Two-electron density-matrix bounds for borepin (C₆H₇B), (10e, 11o)

The model geometry is planar C2v, with these bond lengths in Å: B–C1, B–C6 1.53; C1–C2, C5–C6 1.36; C2–C3, C4–C5 1.41; C3–C4 1.37; B–H1 1.18; C1–H2, C6–H7 1.09; C2–H3, C5–H6 1.09; C3–H4, C4–H5 1.09. Angles: C6–B–C1 123°, C2–C1–B 129°, H2–C1–B 117°, H3–C2–C1 118°, H4–C3–C2 114°. H is the Coulomb Hamiltonian of 10 electrons in the 11 natural orbitals of a ¹A₁ CASSCF/6-31G solution, with 19 inner orbitals (11 a₁, 8 b₂) kept full. This finite model is defined by its integrals in double precision, and its lower bounds say nothing about the continuum.

Orbitals (C2v labels; main atomic weights):
1 (a₁): σ(C1–H2, C6–H7); H2/H7 1s 43%, C1/C6 2p 41%
2 (b₂): σ(C1–H2, C6–H7); H2/H7 1s 45%, C1/C6 2p 44%
3 (b₁): π(C–C); C3/C4 2p 43%, C2/C5 2p 34%
4 (a₂): π(C–C); C2/C5 2p 55%, C1/C6 2p 36%
5 (b₁): π(B–C, C–C); C3/C4 2p 46%, C1/C6 2p 38%
6 (a₂): π*(C–C); C1/C6 2p 47%, C3/C4 2p 44%
7 (b₁): π*(C–C); C2/C5 2p 61%, C1/C6 2p 20%
8 (a₂): π*(C–C); C3/C4 2p 47%, C2/C5 2p 36%
9 (a₁): σ*(C1–H2, C6–H7); H2/H7 1s 55%, C1/C6 2p 26%
10 (b₂): σ*(C1–H2, C6–H7); H2/H7 1s 53%, C1/C6 2p 31%
11 (b₁): π*(B–C); B 2p 63%, C1/C6 2p 20%, non-valence 16%

The determinant Φ with occupations |22222000000⟩ lies at −255.8436 hartree. E is H's lowest singlet eigenvalue, in millihartree (mEh) from there, and −E will be called the correlation energy. How closely does each positivity condition bound E, and what does it forbid?

Energy bounds are rounded outwards (lower ones down, upper ones up). The gaps and percentages that follow come from the printed numbers, and are rounded down where marked ≥.

⟨H⟩ is linear in the one- and two-electron density matrices (the moments), so its minimum under conditions that every state obeys is a lower bound, here certified in interval arithmetic. The minimizing moments are called the optimum. With annihilators a, occupations n = a†a and their total N, ⟨B†B⟩ ≥ 0 for any linear combination B of monomials aa (D), a†a† (Q) or a†a (G). For aaa (T1) or a†aa (T2), the three-electron terms cancel in ⟨B†B + BB†⟩ ≥ 0. The moments are spin-invariant, and obey the sum rules ⟨X(N − 10)⟩ = ⟨XS_z⟩ = 0 for X = 1 or a†a. So the 10 electrons form 15 singlet and 30 triplet pairs, and the 12 holes 21 and 45. The 1,033 distinct moments fill blocks of these sizes.
operators | A₁ | A₂ | B₁ | B₂
D, Q, spin 0 | 22 | 14 | 14 | 16
D, Q, spin 1 | 11 | 14 | 14 | 16
G, spin 0 | 33 | 28 | 28 | 32
G, spin 1 | 33 | 28 | 28 | 32
T1, spin 1/2 | 108 | 112 | 112 | 108
T1, spin 3/2 | 44 | 41 | 36 | 44
T2, spin 1/2 | 326 | 339 | 340 | 326
T2, spin 3/2 | 152 | 153 | 148 | 152

H couples Φ by V = 68 mEh to a function with occupations |22220200000⟩ that lies Δ = 403 above it, so those two alone reach about Δ/2 − √(V² + Δ²/4) = −11. Full CI (15,416 ¹A₁ functions) gives a state Ψ with the leading weights |22222000000⟩ 0.847, |22220200000⟩ 0.030, |22211110000⟩ 0.028, |22121101000⟩ 0.017, |22202020000⟩ 0.011, |22112011000⟩ 0.010 and occupations 1.980, 1.980, 1.945, 1.904, 1.867, 0.142, 0.085, 0.048, 0.020, 0.020, 0.009. Ψ proves E ≤ −125.989 and is numerically exact, so a lower bound's gap to that is its own slack. Among cheaper upper bounds, CISD (137 functions) gives −113.2, CISDT (889 functions) gives −114.7 and CISDTQ (3,453 functions) gives −125.44.

In the ladder, Pauli caps each spin orbital at one electron. An eigenvalue is the least value of a condition's mean square over B with coefficients of norm 1, and the last column has those below −10⁻⁵ of the next two conditions, at each optimum.
conditions | E ≥ | gap | gap over −E | seconds | eigenvalues
D | −7273 | 7147.011 | 5673% | 0.5 | Q −4.0, G −20
D+Pauli | −4602 | 4476.011 | 3553% | 0.5 | Q −1.0, G −7.1
DQ | −1955 | 1829.011 | 1452% | 0.6 | G −4.0, T1 −0.50
DG | −148.9 | 22.911 | 18% | 0.8 | Q −0.047, T1 −0.048
DQG | −144.08 | 18.091 | 14% | 0.9 | T1 −0.015, T2 −0.024
DQG+T1 | −132.81 | 6.821 | 5.4% | 3.0 | T2 −0.0048
DQG+T2 | −126.844 | 0.855 | 0.68% | 26 | T1 −0.00013
DQG+T1+T2 | −126.834 | 0.845 | 0.67% | 28 | –

D alone lets orbital 1 [σ(C1–H2, C6–H7)] hold 4.94 electrons, and Pauli closes 37% of the D gap.

The D+Pauli optimum violates Q, for example on orbital 1 [σ(C1–H2, C6–H7)]. For B = a†₁↑a†₁↓, B†B = (1−n₁↑)(1−n₁↓) = 1 − n₁↑ − n₁↓ + n₁↑n₁↓ has the mean 0.004 in Ψ, but −0.984 in that optimum. In all, Q closes 59% of the D+Pauli gap. Imposing this inequality alone gives E ≥ −4597, or 0.2% of the gain from Q.

The DQ optimum violates G, for example on orbitals 2 [σ(C1–H2, C6–H7)] and 4 [π(C–C)]. For B = a†₂↑a₄↑, B†B = (1−n₂↑)n₄↑ = n₄↑ − n₂↑n₄↑ has the mean 0.010 in Ψ, but −1.027 in that optimum. In all, G closes 99.0% of the DQ gap. Imposing this inequality alone gains next to nothing. All of G on these 2 orbitals gains next to nothing.

The DG optimum violates Q, for example on orbitals 4 [π(C–C)], 5 [π(B–C, C–C)] and 6 [π*(C–C)]. Take B₁ = a†₆↑a†₆↓, B₂ = a†₅↑a†₅↓ and B₃ = a†₄↑a†₄↓.
rounded mean of | Ψ | DG
B₁†B₁ = (1−n₆↑)(1−n₆↓) = 1 − n₆↑ − n₆↓ + n₆↑n₆↓ | 0.899 | 0.895
B₂†B₂ = (1−n₅↑)(1−n₅↓) = 1 − n₅↑ − n₅↓ + n₅↑n₅↓ | 0.038 | 0.040
B₃†B₃ = (1−n₄↑)(1−n₄↓) = 1 − n₄↑ − n₄↓ + n₄↑n₄↓ | 0.022 | 0.024
B₁†B₂ = a₆↓a₆↑a†₅↑a†₅↓ = a†₅↑a†₅↓a₆↓a₆↑ | −0.170 | −0.180
B₁†B₃ = a₆↓a₆↑a†₄↑a†₄↓ = a†₄↑a†₄↓a₆↓a₆↑ | −0.064 | −0.086
B₂†B₃ = a₅↓a₅↑a†₄↑a†₄↓ = a†₄↑a†₄↓a₅↓a₅↑ | 0.016 | −0.004
For B = B₁ + 3B₂ + 2B₃, the last column gives ⟨B†B⟩ = 0.895 + 9×0.040 + 4×0.024 − 6×0.180 − 4×0.086 − 12×0.004 = −0.121, against 0.245 in Ψ. In all, Q closes 21% of the DG gap. Imposing this 3×3 block alone gains next to nothing. All of Q on these 3 orbitals gains next to nothing.

The DQG optimum violates T1, for example on orbitals 3, 4 [π(C–C)] and 6, 7, 8 [π*(C–C)]. Take B₁ = a₈↑a₇↑a₃↑, B₂ = a₈↑a₆↑a₄↑ and B₃ = a₇↑a₆↑a₃↑ (braces are anticommutators).
rounded mean of | Ψ | DQG
{B₁†, B₁} = n₃↑n₇↑n₈↑ + (1−n₃↑)(1−n₇↑)(1−n₈↑) = 1 − n₃↑ − n₇↑ − n₈↑ + n₃↑n₇↑ + n₃↑n₈↑ + n₇↑n₈↑ | 0.0110 | 0.0101
{B₂†, B₂} = n₄↑n₆↑n₈↑ + (1−n₄↑)(1−n₆↑)(1−n₈↑) | 0.0191 | 0.0087
{B₃†, B₃} = n₃↑n₆↑n₇↑ + (1−n₃↑)(1−n₆↑)(1−n₇↑) | 0.0131 | 0.0080
{B₁†, B₂} = [n₈↑ + (1−n₈↑)]a†₃↑a†₇↑a₆↑a₄↑ = a†₃↑a†₇↑a₆↑a₄↑ | 0.0066 | 0.0059
{B₁†, B₃} = −[n₃↑n₇↑ − (1−n₃↑)(1−n₇↑)]a†₈↑a₆↑ = (1 − n₃↑ − n₇↑)a†₈↑a₆↑ | −0.0006 | −0.0060
{B₂†, B₃} = [n₆↑ + (1−n₆↑)]a†₄↑a†₈↑a₇↑a₃↑ = a†₄↑a†₈↑a₇↑a₃↑ | 0.0100 | 0.0099
For B = B₁ − B₂ + B₃, the last column gives ⟨B†B + BB†⟩ = 0.0101 + 0.0087 + 0.0080 − 2×0.0059 − 2×0.0060 − 2×0.0099 = −0.0168, against 0.0088 in Ψ. In all, T1 closes 62% of the DQG gap. Imposing this 3×3 block alone gives E ≥ −143.82, or 2.3% of the gain from T1. All of T1 on these 5 orbitals gives E ≥ −142.64, or 13% of that gain.

The DQG optimum violates T2, for example on orbitals 3, 4 [π(C–C)] and 6 [π*(C–C)]. Take B₁ = a†₃↓a₆↑a₄↑ and B₂ = a†₄↓a₆↑a₃↑.
rounded mean of | Ψ | DQG
{B₁†, B₁} = (1−n₃↓)n₄↑n₆↑ + n₃↓(1−n₄↑)(1−n₆↑) = n₃↓ − n₃↓n₄↑ − n₃↓n₆↑ + n₄↑n₆↑ | 0.0234 | 0.0171
{B₂†, B₂} = n₃↑(1−n₄↓)n₆↑ + (1−n₃↑)n₄↓(1−n₆↑) | 0.0173 | 0.0049
{B₁†, B₂} = −[n₆↑ + (1−n₆↑)]a†₄↑a†₄↓a₃↓a₃↑ = −a†₄↑a†₄↓a₃↓a₃↑ | −0.0098 | −0.0147
In the last column the cross term's size exceeds the Cauchy–Schwarz limit √(0.0171×0.0049) = 0.0092. For B = B₁ + B₂, ⟨B†B + BB†⟩ = 0.0171 + 0.0049 − 2×0.0147 = −0.0074, against 0.0211 in Ψ. In all, T2 closes 95% of the DQG gap. Imposing this 2×2 block alone gives E ≥ −143.98, or 0.6% of the gain from T2. All of T2 on these 3 orbitals gives E ≥ −143.97, or 0.6% of that gain.

The DQG+T1 optimum violates T2, for example on orbitals 4 [π(C–C)] and 11 [π*(B–C)]. For B = a†₁₁↓a₁₁↑a₄↑, {B†, B} = n₄↑n₁₁↑(1−n₁₁↓) + (1−n₄↑)(1−n₁₁↑)n₁₁↓ = n₁₁↓ + n₄↑n₁₁↑ − n₄↑n₁₁↓ − n₁₁↑n₁₁↓ has the mean 0.0013 in Ψ, but −0.0004 in that optimum. In all, T2 closes 88% of the DQG+T1 gap. Imposing this inequality alone gains next to nothing. All of T2 on these 2 orbitals gains next to nothing.

The optima's moments, here and above, are uncertified. In this selection, n with no arrow counts both spins, and S is an orbital's spin.
rounded mean of | Ψ | DQG+T1+T2 | DQG+T1 | DQG | DQ
n₁ | 1.980 | 1.980 | 1.977 | 1.977 | 1.000
n₂ | 1.980 | 1.979 | 1.976 | 1.976 | 1.000
n₃ | 1.945 | 1.945 | 1.942 | 1.937 | 0.984
n₄ | 1.904 | 1.902 | 1.896 | 1.896 | 1.000
n₅ | 1.867 | 1.865 | 1.857 | 1.842 | 0.931
n₆ | 0.142 | 0.144 | 0.155 | 0.157 | 0.999
n₇ | 0.085 | 0.088 | 0.095 | 0.100 | 0.977
n₈ | 0.048 | 0.048 | 0.047 | 0.055 | 0.997
n₉ | 0.020 | 0.020 | 0.021 | 0.022 | 1.000
n₁₀ | 0.020 | 0.020 | 0.021 | 0.023 | 1.000
n₁₁ | 0.009 | 0.009 | 0.012 | 0.016 | 0.112
a†₆↑a†₆↓a₅↓a₅↑ | −0.170 | −0.170 | −0.173 | −0.171 | 0.000
a†₇↑a†₇↓a₄↓a₄↑ | −0.109 | −0.110 | −0.110 | −0.117 | 0.000
a†₆↑a†₆↓a₄↓a₄↑ | −0.064 | −0.065 | −0.064 | −0.068 | 0.000
S₅·S₇ | −0.018 | −0.019 | −0.020 | −0.026 | 0.000
S₄·S₆ | −0.018 | −0.018 | −0.018 | −0.025 | 0.000

So −126.834 ≤ E ≤ −125.989. CISD provably holds at least 113.2/144.08 ≥ 78.5% of the correlation energy by DQG, and 113.2/126.834 ≥ 89.2% by DQG+T1+T2.